Using the spin of an open shell in a 2-RDM bound: 7 electrons in 6 orbitals of the vinoxy radical with its H4–C1–C2–O dihedral at 0°

The vinoxy radical (C₂H₃O, SMILES [CH2]C=O, with its heavy atoms numbered from the left), with its H4–C1–C2–O dihedral at 0°. Bond lengths in Å: C1–C2 1.41; C2–O 1.23. We keep 7 electrons in 6 localized ROHF/def2-SVP orbitals of the doublet, and freeze the other 16. Filled in the mean field: 1 = σ(C1–C2), 2 = π(C2–O), 3 = p(O). Half filled: 4 = p(C1) − p(O). Empty: 5 = π*(C1–C2–O), 6 = σ*(C1–C2).

H = Σ h_pq E_pq + ½ Σ (pq|rs)(E_pq E_rs − δ_qr E_ps), where E_pq = a_p†a_q + b_p†b_q, and a and b annihilate up and down electrons. Our bounds are for this finite model, defined by these rounded integrals, with h_pq = h_qp, (pq|rs) = (qp|rs) = (rs|pq) and all others zero. Repulsion integrals under 8 were replaced by their mean field. All energies are in millihartree.
h11 = −3419, h22 = −3182, h33 = −3240, h44 = −2433, h55 = −2691, h66 = −2268, h13 = −82, h16 = 155, h24 = 144, h25 = −120, h36 = −40, h45 = 280
(11|11) = 758, (11|22) = 371, (11|33) = 305, (11|44) = 475, (11|55) = 466, (11|66) = 667, (22|22) = 550, (22|33) = 561, (22|44) = 306, (22|55) = 485, (22|66) = 380, (33|33) = 755, (33|44) = 280, (33|55) = 450, (33|66) = 325, (44|44) = 477, (44|55) = 355, (44|66) = 459, (55|55) = 518, (55|66) = 474, (66|66) = 646
(12|12) = 17, (14|14) = 45, (15|15) = 22, (16|16) = 147, (23|23) = 25, (24|24) = 54, (25|25) = 128, (26|26) = 10, (35|35) = 11, (36|36) = 16, (45|45) = 69, (46|46) = 24, (56|56) = 30
(11|13) = −17, (11|24) = 65, (11|25) = −84, (11|36) = −36, (11|45) = 24, (22|13) = 12, (22|16) = −64, (22|24) = −79, (22|25) = 56, (22|36) = 26, (22|45) = −90, (33|13) = 16, (33|16) = −47, (33|24) = −114, (33|25) = 128, (33|36) = 64, (33|45) = −104, (44|13) = −13, (44|16) = 71, (44|24) = 45, (44|36) = −18, (44|45) = 70, (55|16) = −75, (55|24) = −19, (55|25) = −33, (55|45) = −54, (66|13) = −11, (66|16) = −13, (66|24) = 51, (66|25) = −78, (66|36) = −33, (66|45) = 25
(12|14) = 22, (12|15) = −14, (12|26) = −8, (12|56) = 20, (13|16) = −15, (13|45) = −9, (14|46) = 23, (14|56) = 26, (15|26) = 14, (15|46) = 11, (15|56) = −19, (16|24) = 17, (16|25) = 43, (16|45) = 62, (23|34) = −10, (23|35) = 15, (24|25) = −61, (24|36) = −22, (24|45) = 44, (25|36) = 31, (25|45) = −18, (26|56) = −12, (36|45) = −18

How cheaply can we narrow the window on the energy E of the lowest doublet, and how much comes from its spin alone? The variational 2-RDM (two-electron reduced density matrix) lower bound, or bootstrap, is a semidefinite program. Its unknowns are the one- and two-body moments (expectation values), and it minimizes ⟨H⟩ under conditions that the true state meets. The moments that it finds, the minimizer, need not be those of any state. They can be taken real, and averaged over spin rotations and the changes of orbitals' signs that leave H unchanged. For an open shell, averaging over rotations makes the program smaller but the bound weaker. We start with the sum rules ⟨N⟩ = 7, ⟨E_pq N⟩ = 7⟨E_pq⟩ and ⟨S²⟩ = ¾, and with ⟨O†O⟩ ≥ 0 for every O that removes two electrons (the P condition), adds two (Q) or moves one (G). Our plan from the start is to take the state with Sz = S in place of the average over rotations. In the first step we compare that with some cheap conditions, and then we set a target for the gap. At each later step we try further conditions, going on to larger ones, up to a limit, if none gains much. We shortlist them by their results, and from that list keep the cheapest that meets the target, or else the cheapest that gains at least nine tenths as much as the best.

For orbital 1, say, α1 = a1†a1, β1 = b1†b1, α1′ = 1 − α1, n1 = E11, m1 = 2 − n1, S1 is its spin, and z1, s1 and d1 project on zero, single and double occupation. A configuration lists the number of electrons in each orbital. The upper bound comes from a trial state, here the lowest doublet eigenvector, at −13218.284. Its main configurations, with their weights rounded down, are 222100 92.3%, 212110 2.5%, 202120 1.8%, 212200 1.3%, 202210 0.63%, 022102 0.35%. Numbers are computed in floating point unless they are called proved. Proved bounds are rounded outwards. Unproved energies and gains can be off by 1 in their last digit, as we round them so that they add up. Working uses the printed numbers, an expectation value given without working uses the unrounded moments, and a 0 may be a small number rounded.

Step 1. P, Q and G give −13229.869, which leaves a gap of 11.585. We show a few of the moments, rounded, in units of 10⁻⁴. We mostly pick ones that differ a lot from the trial state's, or that a test below depends on.
moment | meaning | trial state | minimizer
d5 | π*(C1–C2–O) doubly occupied | 189 | 312
d6 | σ*(C1–C2) doubly occupied | 40 | 74
m3 | holes in p(O) | 23 | 144
z1 | σ(C1–C2) empty | 40 | 74
S1·S5 | spin correlation of σ(C1–C2) and π*(C1–C2–O) | 8 | 32
S3·S6 | spin correlation of p(O) and σ*(C1–C2) | −15 | −46
E52² | a pair from π(C2–O) to π*(C1–C2–O) | −2609 | −2929
Against the trial state, the minimizer changes the terms of H that move no electrons by +12.46. Among the others, it saves most on moving a pair from π(C2–O) to π*(C1–C2–O) (−4.10), then a pair from σ(C1–C2) to σ*(C1–C2) (−3.83), then two electrons from σ(C1–C2) and orbital 4 to π*(C1–C2–O) and σ*(C1–C2) (−3.70).

In this step we search separately for inequalities that involve the total spin, and reserve up to two numbered tests for them, even if other kinds of test promise more. To find the other numbered tests, we scan thousands of simple inequalities and equations at the minimizer, and pick a few that it breaks, favouring short ones with a large estimated gain. For contrast, we sometimes add one that it meets.

(1) While σ*(C1–C2) holds one electron, the other orbitals have spin 0 or 1, to make ½ in all. Then S6·S = ½(S² + S6² − (S − S6)²) is ¾ or −¼. So S6·S ≥ −¼ s6.
⟨S6·S⟩ = ⟨¾ s6 + S1·S6 + S2·S6 + S3·S6 + S4·S6 + S5·S6⟩ = ¾(54) + (−37) + 8 + (−46) + 18 + (−35) = −51.5
⟨¼ s6 + S6·S⟩ = ¼(54) + (−51.5) = −38, which is impossible. The trial state gives 20.8. Mixing in 38/58.8 ≈ 65% of the trial state would repair it, so alone it can close at most that much of the gap.

(2) The spin of σ*(C1–C2) can't pair fully with σ(C1–C2), p(O) and π*(C1–C2–O) at once. They have spin j ≤ 3/2, and its product with a spin ½ is at least −(j + 1)/2. So S6·(S1 + S3 + S5) ≥ −(5/4) s6.
⟨(5/4) s6 + S1·S6 + S3·S6 + S5·S6⟩ = (5/4)(54) + (−37) + (−46) + (−35) = −50.5, which is impossible. The trial state gives 40. So alone it can close at most 50.5/90.5 ≈ 56% of the gap.

(3) The spin of π*(C1–C2–O) can couple to σ(C1–C2) only while that holds one electron, and S1·S5 is −¾ in a singlet and ¼ in a triplet. So S1·S5 ≤ ¼ s1.
⟨¼ s1 − S1·S5⟩ = ¼(54) − 32 = −18.5, which is impossible. The trial state gives 5.9.

Erdahl's T1 condition is ⟨O†O + OO†⟩ ≥ 0 for any sum O of products of three annihilators. The three-body terms cancel. T2 is like T1, but for products of a creator followed by two annihilators. Braces limit O to some orbitals. Three sets in braces give the orbitals for each of O's three factors. Doublet or quartet limits O to that spin. We can ask that a few orbitals have a positive reduced density matrix, with only the electron numbers and spins that the other orbitals can complete. Its higher moments are new unknowns, shared with any other condition on those orbitals.
A condition's cost is its number of Lagrange multipliers: one for an equation or inequality, and r(r + 1)/2 for each spin block with r rows, which makes 2034 for P, Q and G. Its least eigenvalue is that of its matrix at the current minimizer, in the moments' units, with a row for each distinct product of operators. Its gain is the rise in the bound when we add it and solve again. A density matrix has a row for each allowed state. Higher moments are chosen to make the least eigenvalue as large as possible, even where kept conditions share them.
Instead of averaging over rotations, we can take the member |ψ⟩ of the multiplet with Sz = S. Its up and down moments are then separate unknowns, the sum rules say that N↑ − 4, N↓ − 3 and S₊ = Σ a_p†b_p annihilate it, and each block has one change in Sz instead of one spin.
To search for good orbitals for a type of condition, we estimate the gains of many choices, solve with up to three of the most promising, and list the best. Other candidates may just take the orbitals of a numbered test. In all we solve with 14 conditions, and list 10.
condition | cost | least eigenvalue | gain
(1) alone | 1 | – | 0.181
(2) alone | 1 | – | 0.364
(1) for every choice of orbitals | 6 | – | 0.181
density matrix of {1,5} | 15 | −9.4 | 0.224
(3) for every choice of orbitals | 30 | – | 0.329
T2 on {2,4,5} | 423 | −114 | 1.582
density matrix of {1,3,5,6} | 846 | −1.1 | 2.450
T1 on {1,2,4,5,6} | 875 | −74 | 4.725
quartet T2 on {1,2,3,4,5}†{1,4,5,6}{2,4,5,6} | 1275 | −88 | 3.168
P, Q and G for Sz = S | 5772 | – | 7.545
Taking Sz = S gains most in this table, but we put a low cap on the others' cost. Adding all of T1 instead would gain 7.260 at a cost of 2695. As planned, we take Sz = S from now on, and the gap falls to 4.040. We set a target of 0.3.

Step 2.
moment | meaning | trial state | minimizer
m3 | holes in p(O) | 23 | 94
m3n6 | holes in p(O) times electrons in σ*(C1–C2) | 23 | 100
α3 − β3 | spin density of p(O) | 0 | 64
α4 − β4 | spin density of orbital 4 | 9418 | 9337
E61² | a pair from σ(C1–C2) to σ*(C1–C2) | −1234 | −1449

(4) In a doublet, the spins of π(C2–O) and p(O) are correlated equally along every axis, since S2·S3 − 3 S2z S3z has spin 2, which can't couple ½ to ½.
⟨S2·S3 − 3 S2z S3z⟩ = ⟨−½ α2′α3′ + ½ β2′α3′ + ½ α2′β3′ − a2†b3†b2a3 − ½ β2′β3′⟩ = −½(3) + ½(6) + ½(10) − 1 − ½(24) = −6.5, which is impossible.

(5) X = β1′ + β3′ − β6 takes integer values, so X(X − 1) ≥ 0.
⟨½X(X − 1)⟩ = ⟨β6 + β1′β3′ − β1′β6 − β3′β6⟩ = 84 + 37 − 82 − 46 = −7, which is impossible. The trial state gives 3. So alone it can close at most 7/10 ≈ 70% of the gap.

T2′ extends T2 by letting each of its two squares add its own single annihilators, on any of the same orbitals, to O. Spin-resolved P, Q and G count only the part of O|ψ⟩ whose spin equals its Sz = M ≥ 0. With O′ = [S₊, O] and O″ = [S₊, O′], its squared norm is ⟨O†O⟩ − ⟨O′†O′⟩/(2M + 2) + ⟨O″†O″⟩/(2(2M + 2)(2M + 3)). The quadrupole sum rules say that all two-body operators of spin 2 have zero expectation in a doublet.
We solve with 15 conditions, and list 11.
condition | cost | least eigenvalue | gain
(5) alone | 1 | – | 0.017
(5) for every choice of orbitals | 20 | – | 0.017
T2 on {1,2} | 116 | 14 | 0.000
quadrupole sum rules | 120 | – | 0.410
T1 on {1}{1,2,3}{1,5,6} | 292 | −14 | 0.155
spin-resolved Q | 786 | −10 | 0.103
spin-resolved P | 786 | −32 | 0.063
density matrices of {1,2,6}, {1,3,6}, {1,4,6} and {1,5,6} | 872 | – | 0.848
T2′ on {2,4,5}†{1}{1,3,6} | 1164 | −26 | 0.780
T2 on {2,4,5}†{1,6}{1,3,6} | 1212 | −31 | 1.140
spin-resolved G | 3294 | −30 | 0.616
We keep T2 on {2,4,5}†{1,6}{1,3,6}, and the gap falls to 2.900.

Step 3.
moment | meaning | trial state | minimizer
m3 | holes in p(O) | 23 | 89
m1m3 | holes in σ(C1–C2) times holes in p(O) | 0 | 99
α3 − β3 | spin density of p(O) | 0 | 57
α4 − β4 | spin density of orbital 4 | 9418 | 9338
E61² | a pair from σ(C1–C2) to σ*(C1–C2) | −1234 | −1340

(6) X = β3′ + α6 − α1′ takes integer values, so X(X − 1) ≥ 0.
⟨½X(X − 1)⟩ = ⟨α1′ − α1′β3′ − α1′α6 + β3′α6⟩ = 75 − 45 − 68 + 31 = −7, which is impossible. The trial state gives 4.6.

We solve with 16 conditions, and list 12.
condition | cost | least eigenvalue | gain
(6) for every choice of orbitals | 60 | – | 0.010
T2 on {1,6} | 116 | −1.0 | 0.001
quadrupole sum rules | 120 | – | 0.244
density matrix of {1,3,6} | 218 | – | 0.196
T2′ on {1,3,6}†{6}{1,6} | 354 | −6.9 | 0.023
spin-resolved Q | 786 | −10 | 0.053
spin-resolved P | 786 | −16 | 0.043
density matrices of {1,2,6}, {1,3,6}, {1,4,6} and {1,5,6} | 872 | – | 0.432
density matrices of {1,3,6}, {1,4,6}, {1,5,6} and {2,4,5} | 872 | – | 0.543
T2 on {2,3,4}†{1}{1,4,5,6} | 1020 | −16 | 0.112
T1 on {2,4}{1,3,6}{2,4,5} | 1212 | −19 | 0.753
spin-resolved G | 3294 | −16 | 0.456
We keep T1 on {2,4}{1,3,6}{2,4,5}, and the gap falls to 2.147.

Step 4.
moment | meaning | trial state | minimizer
m3 | holes in p(O) | 23 | 79
m1m3 | holes in σ(C1–C2) times holes in p(O) | 0 | 71
α3 − β3 | spin density of p(O) | 0 | 45
α4 − β4 | spin density of orbital 4 | 9418 | 9346
E61² | a pair from σ(C1–C2) to σ*(C1–C2) | −1234 | −1324
Against the trial state, the minimizer changes the terms of H that move no electrons by +3.55. Among the others, it saves most on moving a pair from σ(C1–C2) to σ*(C1–C2) (−1.33), then a pair from σ(C1–C2) to π*(C1–C2–O) (−0.91), then an electron from orbital 4 to π*(C1–C2–O) (−0.82).

(7) In a doublet, the spins of σ(C1–C2) and p(O) are correlated equally along every axis, since 3 S1z S3z − S1·S3 has spin 2, which can't couple ½ to ½.
⟨3 S1z S3z − S1·S3⟩ = ⟨½ α1′α3′ − ½ β1′α3′ − ½ α1′β3′ + a1†b3†b1a3 + ½ β1′β3′⟩ = ½(4) − ½(8) − ½(32) + (−5) + ½(28) = −9, which is impossible.

(8) An orbital that is empty or doubly occupied acts as a spin ½ (Anderson's pseudospin), which adding a pair flips. W = ¼[(n1 − 1)(n3 − 1) + (E13² + E31²)] is a product of the pseudospins of σ(C1–C2) and p(O). It is ¼ or −¾ if neither is singly occupied, and otherwise 0. So W ≤ ¼(1 − s3).
⟨¼(1 − s3) − W⟩ = ⟨¼ α1′ + ¼ β1′ − ¼ α1′α3′ − ¼ β1′α3′ − ¼ α1′β3′ − ¼ β1′β3′ + ½ α3′β3′ − a3†b3†b1a1⟩ = ¼(72) + ¼(95) − ¼(4) − ¼(8) − ¼(32) − ¼(28) + ½(4) − 11 = 14.75, so it holds. The trial state gives 29.9.

We solve with 21 conditions, and list 12. From a long list like this one we also drop some at random, but never the best of all.
condition | cost | least eigenvalue | gain
T2 on {1,2} | 116 | 18 | 0.000
quadrupole sum rules | 120 | – | 0.269
density matrix of {1,5,6} | 218 | – | 0.143
spin-resolved Q | 786 | −4.2 | 0.040
spin-resolved P | 786 | −4.4 | 0.019
T2′ on {1,3,6}†{6}{1,3,6} | 798 | −8.3 | 0.030
density matrices of {1,3,6}, {1,4,6}, {1,5,6} and {2,4,5} | 872 | – | 0.341
T1 on {1,2,4,5,6} | 2660 | −15 | 0.553
T2 on {1,2,4,5,6}†{1,5}{1,6} | 2790 | −6.7 | 0.134
spin-resolved G | 3294 | −9.8 | 0.280
T2 on {1,4,5,6}†{1,4,6}{1,5,6} | 7080 | −14 | 0.198
all of T1 | 8610 | −20 | 1.165
We keep all of T1, and the gap falls to 0.982.

Step 5.
moment | meaning | trial state | minimizer
m3 | holes in p(O) | 23 | 56
m1m3 | holes in σ(C1–C2) times holes in p(O) | 0 | 35
α3 − β3 | spin density of p(O) | 0 | 26
α4 − β4 | spin density of orbital 4 | 9418 | 9372
E54 | an electron from orbital 4 to π*(C1–C2–O) | −706 | −725

We solve with 11 conditions, and list 9.
condition | cost | least eigenvalue | gain
quadrupole sum rules | 120 | – | 0.123
density matrix of {1,2,3} | 218 | – | 0.000
spin-resolved Q | 786 | −2.6 | 0.031
spin-resolved P | 786 | −1.8 | 0.004
T2 on {1,2,3} | 1422 | 12 | 0.000
T1 on {1,2,4,5,6} | 2660 | 0.11 | 0.000
spin-resolved G | 3294 | −5.7 | 0.096
T2′ on {1,2,4,5,6}†{1,3,4}{1,3,6} | 13586 | −9.0 | 0.153
T2 on {1,2,3,4,5,6}†{1,2,4,6}{1,2,4,5,6} | 45480 | −8.8 | 0.397
The last addition has cut the gain of T1 on {1,2,4,5,6} from 0.553 to 0.000. We keep T2 on {1,2,3,4,5,6}†{1,2,4,6}{1,2,4,5,6}, and the gap falls to 0.585.

Step 6. The unit is now 10⁻⁵.
moment | meaning | trial state | minimizer
m3 | holes in p(O) | 227 | 458
α3 − β3 | spin density of p(O) | −3 | 163
α4 − β4 | spin density of orbital 4 | 94184 | 93885
S3·S4 | spin correlation of p(O) and orbital 4 | −3 | −62
E54 | an electron from orbital 4 to π*(C1–C2–O) | −7057 | −7158

(9) In a doublet, the spins of p(O) and π*(C1–C2–O) are correlated equally along every axis, since 3 S3z S5z − S3·S5 has spin 2, which can't couple ½ to ½.
⟨3 S3z S5z − S3·S5⟩ = ⟨−½ α3′α5 + ½ β3′α5 + ½ α3′β5 + a3†b5†b3a5 − ½ β3′β5⟩ = −½(84) + ½(131) + ½(57) + (−18) − ½(99) = −15.5, which is impossible.

condition | cost | least eigenvalue | gain
quadrupole sum rules | 120 | – | 0.043
spin-resolved P | 786 | −0.61 | 0.001
spin-resolved Q | 786 | −6.7 | 0.010
spin-resolved G | 3294 | −14 | 0.023
T2′ on {1,2,4,5,6}†{1,3,4}{1,3,6} | 13586 | −20 | 0.021
T2′ on {1,2,3,5,6}†{1,5,6}{1,3,5,6} | 14270 | −13 | 0.020
T2 on {1,2,3,5,6} | 33350 | −18 | 0.033
T2 on {1,2,3,4,5,6}†{1,3,4,5,6}{1,3,4,5,6} | 47970 | −21 | 0.090
We keep T2 on {1,2,3,4,5,6}†{1,3,4,5,6}{1,3,4,5,6}, and the gap falls to 0.495.

We stop here, at our limit of six steps.

The bound falls short of the target. All three spin-resolved conditions and the quadrupole sum rules, in place of our additions, would leave 2.951. Leaving out each addition in turn would lose 0.000, 0.000, 0.109, 0.137 and 0.090. For comparison, P, Q and G for Sz = S would leave 1.136 with all of T1 at a cost of 8610, or 0.047 with all of T2′ at a cost of 109632.

For the conditions that we kept, the Lagrange multipliers write H as a constant plus terms with nonnegative expectation values (a sum-of-squares certificate, too long to print). Rounding them and the trial state, checking in exact arithmetic and rounding the result outwards proves −13218.779 ≤ E ≤ −13218.283.
Evaluating the certificate in the trial state shows where the remaining gap is, rounded so as to add up: 0.015 in P, 0.055 in Q, 0.173 in G, 0.069 in all of T1, 0.094 in T2 on {1,2,3,4,5,6}†{1,2,4,6}{1,2,4,5,6} and 0.089 in T2 on {1,2,3,4,5,6}†{1,3,4,5,6}{1,3,4,5,6}. The other conditions have under 0.001 each.